Three quarks of masses 3/2, 8 and 15 with linear forces alone

In the 3D continuum (ħ = 1), with no exchange symmetry imposed, H = p₁²/3 + p₂²/16 + p₃²/30 + Σ rᵢⱼ. Bound the lowest energy E at zero total momentum.

Final and intermediate bounds are rounded outwards (lower ones down, upper ones up), with their coefficients rounded in the safe direction. Gaps come from the printed numbers.

1. Sharing the kinetic energy. Each of these momenta is conjugate to its pair's separation, and is squared using p₁ + p₂ + p₃ = 0:
k₁₂ = 3p₁/4 − p₂/4, k₁₂² = 3p₁²/4 + p₂²/4 − 3p₃²/16
k₁₃ = 0.8p₁ − p₃/5, k₁₃² = 0.8p₁² − 0.16p₂² + p₃²/5
k₂₃ = p₂/2 − p₃/2, k₂₃² = −p₁²/4 + p₂²/2 + p₃²/2
The kinetic energy is at least 0.241k₁₂² + 0.213k₁₃² + 0.0718k₂₃², term by term:
p₁²: (3/4)·0.241 + 0.8·0.213 − (1/4)·0.0718 ≤ 1/3
p₂²: (1/4)·0.241 − 0.16·0.213 + (1/2)·0.0718 ≤ 1/16
p₃²: −(3/16)·0.241 + 0.2·0.213 + (1/2)·0.0718 ≤ 1/30

2. The pairs. H is at least the sum of three pair Hamiltonians, each its ak² plus its potential. If φu > 0 and Q = r(h − ε)(φu)/φ ≥ 0, then h ≥ ε, by Barta's inequality. The polynomial u is the series solution of Q = 0, cut off and rounded down.
As 0.241 ≥ 1/4.15, pair 12 is at least h/4.15, with h = −∇² + 4.15r.
ε = 5.87, φ = exp(−3.1r): Q = −ru″ − (2 − 6.2r)u′ + (6.2 − 15.48r + 4.15r²)u.
Then u = 1 + 3.1r + 3.82r² + 2.26r³ gives Q ≥ 0.04r + 0.094r² + 9.779r³ − 19.14r⁴ + 9.379r⁵ ≥ 0, as 19.14² ≤ 4·9.779·9.379.
As 0.213 ≥ 1/4.70, pair 13 is at least h/4.70, with h = −∇² + 4.70r.
ε = 6.38, φ = exp(−3.2r): Q = −ru″ − (2 − 6.4r)u′ + (6.4 − 16.62r + 4.7r²)u.
Then u = 1 + 3.2r + 4.056r² + 2.449r³ gives Q ≥ 0.004r + 0.0032r² + 10.323r³ − 21.640r⁴ + 11.510r⁵ ≥ 0, as 21.640² ≤ 4·10.323·11.510.
As 0.0718 ≥ 1/14.0, pair 23 is at least h/14.0, with h = −∇² + 14.0r.
ε = 13.2, φ = exp(−4.6r): Q = −ru″ − (2 − 9.2r)u′ + (9.2 − 34.36r + 14r²)u.
Then u = 1 + 4.6r + 8.38r² + 7.26r³ gives Q ≥ 0.112r² + 43.63r³ − 132.2r⁴ + 101.6r⁵ ≥ 0, as 132.2² ≤ 4·43.63·101.6.
So E ≥ 5.87/4.15 + 6.38/4.70 + 13.2/14.0 ≥ 3.714.

3. A Gaussian. Take ψ = exp(−(2r₁₂² + 2r₁₃² + 7r₂₃²)/2), and read its coefficients as conductances, with Laplacian
L = [4, −2, −2; −2, 9, −7; −2, −7, 9].
With node 3 grounded, its inverse is [9, 2; 2, 4]/32.
The resistances Rᵢⱼ are 9 (12), 9 (13) and 4 (23), over 32. Each component of rᵢⱼ has the variance Rᵢⱼ/2, so ⟨r⟩ = 2√(R/π) and ⟨1/r⟩ = 2/√(πR), while ⟨pᵢ²⟩ = 3Lᵢᵢ/2. The kinetic energy is (3/4)(4/(3/2) + 9/8 + 9/15) = 3.29375, and Σ⟨r⟩ = 2(√9 + √9 + √4)/√(32π) ≤ 1.5958.

4. The upper bound. Stretching that state by t gives ⟨H⟩ ≤ 3.2938/t² + 1.5958t. At t = 1.6, E ≤ 3.840.

Result: 3.714 ≤ E ≤ 3.840. The gap is 9.8% of the trial state's kinetic energy, 3.29375/1.6² ≈ 1.29. Exact pair levels, which guided each ε, would give 3.821, and a basis of Gaussians gives 3.829 (both uncertified).

Second case. With no exchange symmetry imposed, H = p₁²/3 + p₂²/16 + p₃²/30 + Σ (rᵢⱼ − 1/(4rᵢⱼ)).

1. Sharing the kinetic energy.
k₁₂ = 0.8p₁ − p₂/5, k₁₂² = 0.8p₁² + p₂²/5 − 0.16p₃²
k₁₃ = 5p₁/6 − p₃/6, k₁₃² = 5p₁²/6 − 5p₂²/36 + p₃²/6
k₂₃ = 0.6p₂ − 0.4p₃, k₂₃² = −0.24p₁² + 0.6p₂² + 0.4p₃²
The kinetic energy is at least 0.218k₁₂² + 0.214k₁₃² + 0.081k₂₃², term by term:
p₁²: 0.8·0.218 + (5/6)·0.214 − 0.24·0.081 ≤ 1/3
p₂²: 0.2·0.218 − (5/36)·0.214 + 0.6·0.081 ≤ 1/16
p₃²: −0.16·0.218 + (1/6)·0.214 + 0.4·0.081 ≤ 1/30

2. The pairs.
As 0.218 ≥ 1/4.59, pair 12 is at least h/4.59, with h = −∇² − 1.1475/r + 4.59r.
ε = 4.60, φ = exp(−3.4r): Q = −ru″ − (2 − 6.8r)u′ + (5.6525 − 16.16r + 4.59r²)u.
Then u = 1 + 2.826r + 3.171r² + 1.664r³ gives Q ≥ 0.0005 + 0.004765r + 0.0035175r² + 5.0793r³ − 12.336r⁴ + 7.6377r⁵ ≥ 0, as 12.336² ≤ 4·5.0793·7.6377.
As 0.214 ≥ 1/4.68, pair 13 is at least h/4.68, with h = −∇² − 1.17/r + 4.68r.
ε = 4.63, φ = exp(−3.5r): Q = −ru″ − (2 − 7r)u′ + (5.83 − 16.88r + 4.68r²)u.
Then u = 1 + 2.91r + 3.40r² + 1.91r³ gives Q ≥ 0.01 + 0.0553r + 0.0612r² + 7.472r³ − 16.33r⁴ + 8.938r⁵ ≥ 0, as 16.33² ≤ 4·7.472·8.938.
As 0.081 ≥ 1/12.4, pair 23 is at least h/12.4, with h = −∇² − 3.1/r + 12.4r.
ε = 5.1, φ = exp(−4.4r): Q = −ru″ − (2 − 8.8r)u′ + (5.7 − 24.46r + 12.4r²)u.
Then u = 1 + 2.85r + 2.81r² gives Q ≥ 0.005r + 8.162r² − 33.40r³ + 34.84r⁴ ≥ 0, as 33.40² ≤ 4·8.162·34.84.
So E ≥ 4.60/4.59 + 4.63/4.68 + 5.1/12.4 ≥ 2.402.

3. A Gaussian. Take ψ = exp(−(2r₁₂² + 3r₁₃² + 10r₂₃²)/2), and read its coefficients as conductances, with Laplacian
L = [5, −2, −3; −2, 12, −10; −3, −10, 13].
With node 3 grounded, its inverse is [12, 2; 2, 5]/56.
The resistances Rᵢⱼ are 13 (12), 12 (13) and 5 (23), over 56. The kinetic energy is (3/4)(5/(3/2) + 12/8 + 13/15) = 4.275, Σ⟨1/r⟩ = 2√(56/π)·(1/√13 + 1/√12 + 1/√5) ≥ 8.5558, and Σ⟨r⟩ = 2(√13 + √12 + √5)/√(56π) ≤ 1.4032.

4. The upper bound. Stretching that state by t gives ⟨H⟩ ≤ 4.275/t² + 1.4032t − 2.1389/t. At t = 1.55, E ≤ 2.575.

Result: 2.402 ≤ E ≤ 2.575. The gap is 9.7% of the trial state's kinetic energy, 4.275/1.55² ≈ 1.78. Exact pair levels would give 2.492, and a basis of Gaussians gives 2.515 (both uncertified).